Li₃Be¹²⁺ as an irregular planar cluster: a lower bound from the local energy, built term by term

An electron moves around these fixed nuclei, with positions (x, y, z) in bohr:
  1: charge 4 at (−0.48, 0.05, 0)
  2: charge 3 at (0.04, −0.27, 0)
  3: charge 3 at (0.43, 0.31, 0)
  4: charge 3 at (0.69, −0.17, 0)
E is the ground-state energy. In atomic units, without the constant repulsion between the nuclei, H = −∇²/2 + V, where V is the sum over the nuclei of −(charge)/(distance from the nucleus). Write Δ for ∇².
A variational calculation with many Gaussians gives E ≈ −21.35 (computed). The task is to prove a lower bound without a basis set.

Terms that are alike share a coefficient, and are written as sums:
  Σ is over all the nuclei
  Σ_A is over nucleus 1
  Σ_B is over nucleus 2
  Σ_C is over nucleus 3
  Σ_D is over nucleus 4
  Σ_K is over the pair (3, 4), 0.55 apart
  Σ_L is over the pair (1, 2), 0.61 apart
  Σ_N is over the pair (2, 3), 0.70 apart
  Σ_T is over the triple (2, 3, 4)
Inside a sum, a, b and d are the electron's distances from the first, second and third nucleus. So |∇a| = 1 and Δa = 2/a, and c = ∇a·∇b is the cosine of the angle between the directions to the two nuclei. Also r² = x² + y² + z².

The local energy of φ = exp(−S) is
  W = Hφ/φ = V + ΔS/2 − |∇S|²/2.
For any state ψ, integration by parts gives ⟨ψ|H − W|ψ⟩ = ∫|∇ψ − ψ∇φ/φ|²/2 ≥ 0, so E ≥ inf W (Barta's inequality). Here S must be finite inside the region. It may have cusps, but no kink across a surface, which would add a delta function to W. W is concave in the coefficients of S, so optimizing them is a convex problem with one constraint for each configuration, and only a few constraints are active. Adding a multiple of f to S changes W at the rate Δf/2 − ∇S·∇f. It can raise the best bound by at most its coefficient times the sum of these rates, weighted by the active constraints' Lagrange multipliers. Limits are for ε → 0⁺. Where W diverges, the constraint is that its leading coefficient is not negative, and the rates are those of that coefficient. The rates use the printed coefficients. Multipliers and optimized values are only computed. The multipliers add up to 1, apart from those where W diverges, and negligible ones are left out. “Proved” means that W ≥ the bound was verified for all configurations by interval arithmetic on boxes, with 1/r as a coordinate far away, and with each pole bounded through its coefficient. Proved bounds are rounded down, and the gaps and their percentages come from the bounds and E as printed.

Start with S = α Σ_A(a) + β Σ_B(a) + γ Σ_C(a) + δ Σ_D(a), a product of orbitals on all the nuclei. W's poles at the nuclei must not be negative, so α ≥ 4, β ≥ 3, γ ≥ 3 and δ ≥ 3. But far away all the ∇a are parallel, so |∇S|² tends to at least 169, and the best bound is only −169/2. S needs each cusp only near its own nucleus.

Each new term comes from a scan of simple ones, with additive constants sized from the variational calculation. Every candidate in turn is added, with all the coefficients roughly optimized, and one is picked by how close its bound comes to the computed E, with a penalty for a long formula. The other candidates shown are sampled afterwards, favouring those that gain, but leaving out any that beat it or nearly tie. Pairs of the candidates shown are tried too, though some may be skipped. A pair is kept only if it looks clearly better than those tried that include the term picked and have no tiny coefficient. The search also tries dropping a term that it added earlier. These tries are reported only when they are adopted.

Round 1. About 400 candidates are tried for a term ηf, including these:
  f = Σ_A(a²/(1 + a)), Δf = Σ_A(6/(1 + a) − 6a/(1 + a)² + 2a²/(1 + a)³).
  f = Σ_T(abd/(a + b + d)³).
  f = y/(0.5 + r²)², Δf = 24r²y/(0.5 + r²)⁴ − 20y/(0.5 + r²)³.
  f = y/(0.1 + r²)², Δf = 24r²y/(0.1 + r²)⁴ − 20y/(0.1 + r²)³.
  f = ln(Σ(exp(−3a))), for which, with m for the sum, ∇m = Σ((−3 exp(−3a))∇a), Δm = Σ((9 − 6/a) exp(−3a)) and Δf = Δm/m − |∇m|²/m².
With all the coefficients optimized again:
  f | best η | bound
  Σ_A(a²/(1 + a)) | −0.48 | −79.5
  Σ_T(abd/(a + b + d)³) | 34 | −34.1
  y/(0.5 + r²)² | no gain (meaning under about 1% of what is left to gain)
  y/(0.1 + r²)² | no gain
  ln(Σ(exp(−3a))) | −1.4 | −22.3
Keep ln(Σ(exp(−3a))), so that S = α Σ_A(a) + β Σ_B(a) + γ Σ_C(a) + δ Σ_D(a) + η ln(Σ(exp(−3a))).
With η = −1.42, δ = 0.4, γ = 0.1, β = 0.15 and α = 0.7, E ≥ −22.33 is proved, which leaves a gap of 0.98 to the computed E.
At the optimum, the active constraints are:
  (1) (0.161, −0.127, 0.207), 0.28 from nucleus 2: multiplier 0.7
  (2) (−0.63, 0.06, 0), 0.15 from nucleus 1: multiplier 0.18
  (3) (0.63, 0.35, 0), 0.20 from nucleus 3: multiplier 0.09
  (4) (0.11, −0.41, 0), 0.16 from nucleus 2: multiplier 0.03

Round 2. About 350 candidates are tried for a term ζf, including these:
  f = Σ_N((a − b)³), Δf = Σ_N(−6a²/b + 30a + 6b²/a − 30b − 12ac + 12bc).
  f = Σ_T(abd/(a + b + d)²).
  f = Σ_K(a/(a + b)), Δf = Σ_K(2/(a(a + b)) − 2(2 + c)/(a + b)² − 2a/(b(a + b)²) + 4a(1 + c)/(a + b)³).
  f = Σ_D(ln(0.5 + a²)), Δf = Σ_D(6/(0.5 + a²) − 4a²/(0.5 + a²)²).
  f = Σ_K((a − b)²), Δf = Σ_K(12 − 4a/b − 4b/a − 4c).
One more from the sample is left out, because its weighted sum of rates is unreliable.
With all the coefficients optimized again:
  f | rates at (1), (2), (3), (4) | weighted sum | best ζ | bound
  Σ_N((a − b)³) | −2.2, −0.32, −4.4, 3.8 | −1.9 | −0.068 | −22.21
  Σ_T(abd/(a + b + d)²) | −0.10, −0.51, −0.097, 0.14 | −0.17 | −1.9 | −22.04
  Σ_K(a/(a + b)) | −0.050, −0.13, −0.12, −0.94 | −0.097 | no gain
  Σ_D(ln(0.5 + a²)) | 1.9, −5.8, 0.082, 1.5 | 0.34 | 0.41 | −22.16
  Σ_K((a − b)²) | 0.95, −0.080, 1.2, −0.43 | 0.75 | 0.19 | −22.19
Keep Σ_T(abd/(a + b + d)²), so that S = α Σ_A(a) + β Σ_B(a) + γ Σ_C(a) + δ Σ_D(a) + η ln(Σ(exp(−3a))) + ζ Σ_T(abd/(a + b + d)²).
With ζ = −1.9, η = −1.481, δ = 0.21, γ = 0.24, β = 0.351 and α = 0.53, E ≥ −22.07 is proved, which leaves a gap of 0.72.
At the optimum, the active constraints are:
  (1) (0.12, −0.16, 0.29), 0.32 from nucleus 2: multiplier 0.9
  (2) (−0.58, 0.05, 0), 0.10 from nucleus 1: multiplier 0.07
  (3) (0.1, −0.39, 0), 0.13 from nucleus 2: multiplier 0.03
  (4) (0.43 + ε, 0.31, 0), on nucleus 3: εW → γ − 2.18η + 0.246ζ − 3 (to three digits), multiplier 0.49
  (5) (0.69 + ε, −0.17, 0), on nucleus 4: εW → δ − 2.2η + 0.248ζ − 3 (to three digits), multiplier 0.12
  (6) (0.04 + ε, −0.27, 0), on nucleus 2: εW → β − 2.11η + 0.25ζ − 3 (to three digits), multiplier 0.12

Round 3. About 350 candidates are tried for a term κf, including these:
  f = ln(Σ_A(exp(−8a)) + Σ_B(exp(−8a)) + 10 Σ_C(exp(−8a)) + Σ_D(exp(−8a))).
  f = z²/(0.5 + r²)², Δf = 2/(0.5 + r²)² − 28z²/(0.5 + r²)³ + 24r²z²/(0.5 + r²)⁴.
  f = ln(Σ_A(exp(−5a)) + 0.5 Σ_B(exp(−5a)) + Σ_C(exp(−5a)) + Σ_D(exp(−5a))).
  f = (x³ − 3xy²)/(0.1 + r²)², Δf = −36x³/(0.1 + r²)³ + 108xy²/(0.1 + r²)³ + 24r²x³/(0.1 + r²)⁴ − 72r²xy²/(0.1 + r²)⁴.
  f = Σ_C(a²/(1 + a)), Δf = Σ_C(6/(1 + a) − 6a/(1 + a)² + 2a²/(1 + a)³).
  f = Σ_C(a²/(0.3 + a)), Δf = Σ_C(6/(0.3 + a) − 6a/(0.3 + a)² + 2a²/(0.3 + a)³).
With all the coefficients optimized again:
  f | rates at (1), (2), (3), (4), (5), (6) | weighted sum | best κ | bound
  ln(Σ_A(exp(−8a)) + Σ_B(exp(−8a)) + 10 Σ_C(exp(−8a)) + Σ_D(exp(−8a))) | 16, −36, −21, −8.0, −7.1, −7.6 | 5.6 | 0.011 | −21.99
  z²/(0.5 + r²)² | −5.1, 1.4, 2.3, 0, 0, 0 | −4.4 | −0.034 | −21.91
  ln(Σ_A(exp(−5a)) + 0.5 Σ_B(exp(−5a)) + Σ_C(exp(−5a)) + Σ_D(exp(−5a))) | 7.2, −21, −8.0, −4.6, −4.6, −4.1 | 1.5 | 0.13 | −21.89
  (x³ − 3xy²)/(0.1 + r²)² | 5.5, 19, 30, 0, 0, 0 | 7.2 | 0.0092 | −22.01
  Σ_C(a²/(1 + a)) | 0.13, −3.1, −1.2, 0, 0, 0 | −0.14 | no gain
  Σ_C(a²/(0.3 + a)) | −0.036, −4.0, −1.8, 0, 0, 0 | −0.37 | no gain
Keep ln(Σ_A(exp(−5a)) + 0.5 Σ_B(exp(−5a)) + Σ_C(exp(−5a)) + Σ_D(exp(−5a))), so that S = α Σ_A(a) + β Σ_B(a) + γ Σ_C(a) + δ Σ_D(a) + η ln(Σ(exp(−3a))) + ζ Σ_T(abd/(a + b + d)²) + κ ln(Σ_A(exp(−5a)) + 0.5 Σ_B(exp(−5a)) + Σ_C(exp(−5a)) + Σ_D(exp(−5a))).
With κ = 0.13, ζ = −1.8, η = −1.78, δ = 0.14, γ = 0.16, β = 0.25 and α = 0.44, E ≥ −21.9 is proved, which leaves a gap of 0.55.
At the optimum, the active constraints are:
  (1) (0.09, −0.21, 0.27), 0.28 from nucleus 2: multiplier 0.68
  (2) (−0.436, −0.016, 0.188), 0.20 from nucleus 1: multiplier 0.21
  (3) (0.56, 0.33, 0), 0.13 from nucleus 3: multiplier 0.06
  (4) (−0.52, −0.11, 0), 0.16 from nucleus 1: multiplier 0.05
  (5) (0.43 + ε, 0.31, 0), on nucleus 3: εW → γ − 2.18η + 0.246ζ − 4.59κ − 3 (to three digits), multiplier 0.35
  (6) (0.69 + ε, −0.17, 0), on nucleus 4: εW → δ − 2.2η + 0.248ζ − 4.6κ − 3 (to three digits), multiplier 0.053

Round 4. About 340 candidates are tried for a term νf, including these:
  f = 1/(0.1 + r²), Δf = 8r²/(0.1 + r²)³ − 6/(0.1 + r²)².
  f = ln(Σ(a)), for which, with m for the sum, ∇m = Σ((1)∇a), Δm = Σ(2/a) and Δf = Δm/m − |∇m|²/m².
  f = z²/√(0.05 + r²), Δf = −7z²/((0.05 + r²)√(0.05 + r²)) + 3r²z²/((0.05 + r²)²√(0.05 + r²)) + 2/√(0.05 + r²).
  f = Σ_L((a − b)²), Δf = Σ_L(12 − 4a/b − 4b/a − 4c).
  f = ln(Σ_A(exp(−3a)) + Σ_B(exp(−3a)) + 0.03 Σ_C(exp(−3a)) + Σ_D(exp(−3a))).
With all the coefficients optimized again:
  f | rates at (1), (2), (3), (4), (5), (6) | weighted sum | best ν | bound
  1/(0.1 + r²) | 29, 20, 21, 23, 0, 0 | 26 | 0.0015 | −21.85
  ln(Σ(a)) | −0.67, −0.57, −1.5, −1.3, 0.46, 0.42 | −0.55 | −0.31 | −21.76
  z²/√(0.05 + r²) | −3.5, −1.0, 1.5, 1.7, 0, 0 | −2.4 | −0.041 | −21.81
  Σ_L((a − b)²) | 0.64, 0.92, 0.15, 0.37, 0, 0 | 0.66 | 0.026 | −21.88
  ln(Σ_A(exp(−3a)) + Σ_B(exp(−3a)) + 0.03 Σ_C(exp(−3a)) + Σ_D(exp(−3a))) | 1.6, −1.2, 2.9, −3.1, −0.22, −2.6 | 0.64 | 0.036 | −21.87
Keep ln(Σ(a)), so that S = α Σ_A(a) + β Σ_B(a) + γ Σ_C(a) + δ Σ_D(a) + η ln(Σ(exp(−3a))) + ζ Σ_T(abd/(a + b + d)²) + κ ln(Σ_A(exp(−5a)) + 0.5 Σ_B(exp(−5a)) + Σ_C(exp(−5a)) + Σ_D(exp(−5a))) + ν ln(Σ(a)).
With ν = −0.3, κ = 0.15, ζ = −1.8, η = −1.84, δ = 0.21, γ = 0.27, β = 0.38 and α = 0.55, E ≥ −21.78 is proved, which leaves a gap of 0.43.
At the optimum, the active constraints are:
  (1) (0.129, −0.125, 0.184), 0.25 from nucleus 2: multiplier 0.49
  (2) (−0.474, 0.005, 0.255), 0.26 from nucleus 1: multiplier 0.4
  (3) (−0.62, −0.12, 0), 0.22 from nucleus 1: multiplier 0.08
  (4) (0.62, 0.34, 0), 0.19 from nucleus 3: multiplier 0.03
  (5) (0.69 + ε, −0.17, 0), on nucleus 4: εW → δ − 2.2η + 0.248ζ − 4.6κ + 0.418ν − 3 (to three digits), multiplier 0.31
  (6) (0.43 + ε, 0.31, 0), on nucleus 3: εW → γ − 2.18η + 0.246ζ − 4.59κ + 0.456ν − 3 (to three digits), multiplier 0.26

Round 5. About 330 candidates are tried for a term τf, including these:
  f = Σ_L(1/(a² + b²)), Δf = Σ_L(−12/(a² + b²)² + 8a²/(a² + b²)³ + 8b²/(a² + b²)³ + 16abc/(a² + b²)³).
  f = Σ_N((a − b)²/(a + b)²), Δf = Σ_N(4(a − b)/(a(a + b)²) − 4(a − b)/(b(a + b)²) + 4(1 − c)/(a + b)² − 4(a − b)²/(a(a + b)³) − 4(a − b)²/(b(a + b)³) + 12(1 + c)(a − b)²/(a + b)⁴).
  f = Σ_A(ln(0.5 + a²)), Δf = Σ_A(6/(0.5 + a²) − 4a²/(0.5 + a²)²).
  f = ln(Σ_A(exp(−3a)) + Σ_B(exp(−3a)) + 5 Σ_C(exp(−3a)) + Σ_D(exp(−3a))).
  f = √(0.5 + r²), Δf = 3/√(0.5 + r²) − r²/((0.5 + r²)√(0.5 + r²)).
With all the coefficients optimized again:
  f | rates at (1), (2), (3), (4), (5), (6) | weighted sum | best τ | bound
  Σ_L(1/(a² + b²)) | 6.5, 21, 23, 4.5, 0, 0 | 14 | 0.0031 | −21.72
  Σ_N((a − b)²/(a + b)²) | 3.7, 0.51, 0.16, 0.69, 0, −5.7 | 0.57 | no gain
  Σ_A(ln(0.5 + a²)) | 0.68, 1.2, 1.3, −4.5, 0, 0 | 0.78 | 0.14 | −21.69
  ln(Σ_A(exp(−3a)) + Σ_B(exp(−3a)) + 5 Σ_C(exp(−3a)) + Σ_D(exp(−3a))) | −1.14, 4.35, 4.82, −2.14, −1.40, −2.79 | 0.34 | no gain
  √(0.5 + r²) | 1.25, −0.619, −1.72, −1.88, 0, 0 | 0.17 | 0.58 | −21.70
Keep Σ_A(ln(0.5 + a²)), so that S = α Σ_A(a) + β Σ_B(a) + γ Σ_C(a) + δ Σ_D(a) + η ln(Σ(exp(−3a))) + ζ Σ_T(abd/(a + b + d)²) + κ ln(Σ_A(exp(−5a)) + 0.5 Σ_B(exp(−5a)) + Σ_C(exp(−5a)) + Σ_D(exp(−5a))) + ν ln(Σ(a)) + τ Σ_A(ln(0.5 + a²)).
With τ = 0.14, ν = −0.4, κ = 0.16, ζ = −2.1, η = −1.885, δ = 0.271, γ = 0.324, β = 0.407 and α = 0.384, E ≥ −21.7 is proved, which leaves a gap of 0.35.

So far, S = 0.384 Σ_A(a) + 0.407 Σ_B(a) + 0.324 Σ_C(a) + 0.271 Σ_D(a) − 1.885 ln(Σ(exp(−3a))) − 2.1 Σ_T(abd/(a + b + d)²) + 0.16 ln(Σ_A(exp(−5a)) + 0.5 Σ_B(exp(−5a)) + Σ_C(exp(−5a)) + Σ_D(exp(−5a))) − 0.4 ln(Σ(a)) + 0.14 Σ_A(ln(0.5 + a²))
gives E ≥ −21.7. The gap is 1.6% of the binding energy, −E.

The search went further. Those steps are left out, as each gained little or was not proved, but they did lead to a better bound. The best one proved is E ≥ −21.67, which leaves a gap of 0.32, and comes from
  S = 0.39 Σ_A(a) + 0.375 Σ_B(a) + 0.325 Σ_C(a) + 0.273 Σ_D(a) − 1.89 ln(Σ(exp(−3a))) − 2 Σ_T(abd/(a + b + d)²) + 0.17 ln(Σ_A(exp(−5a)) + 0.5 Σ_B(exp(−5a)) + Σ_C(exp(−5a)) + Σ_D(exp(−5a))) − 0.38 ln(Σ(a)) + 0.15 Σ_A(ln(0.5 + a²)) − 0.01 Σ_L(ln(0.1 + (a − b)²)).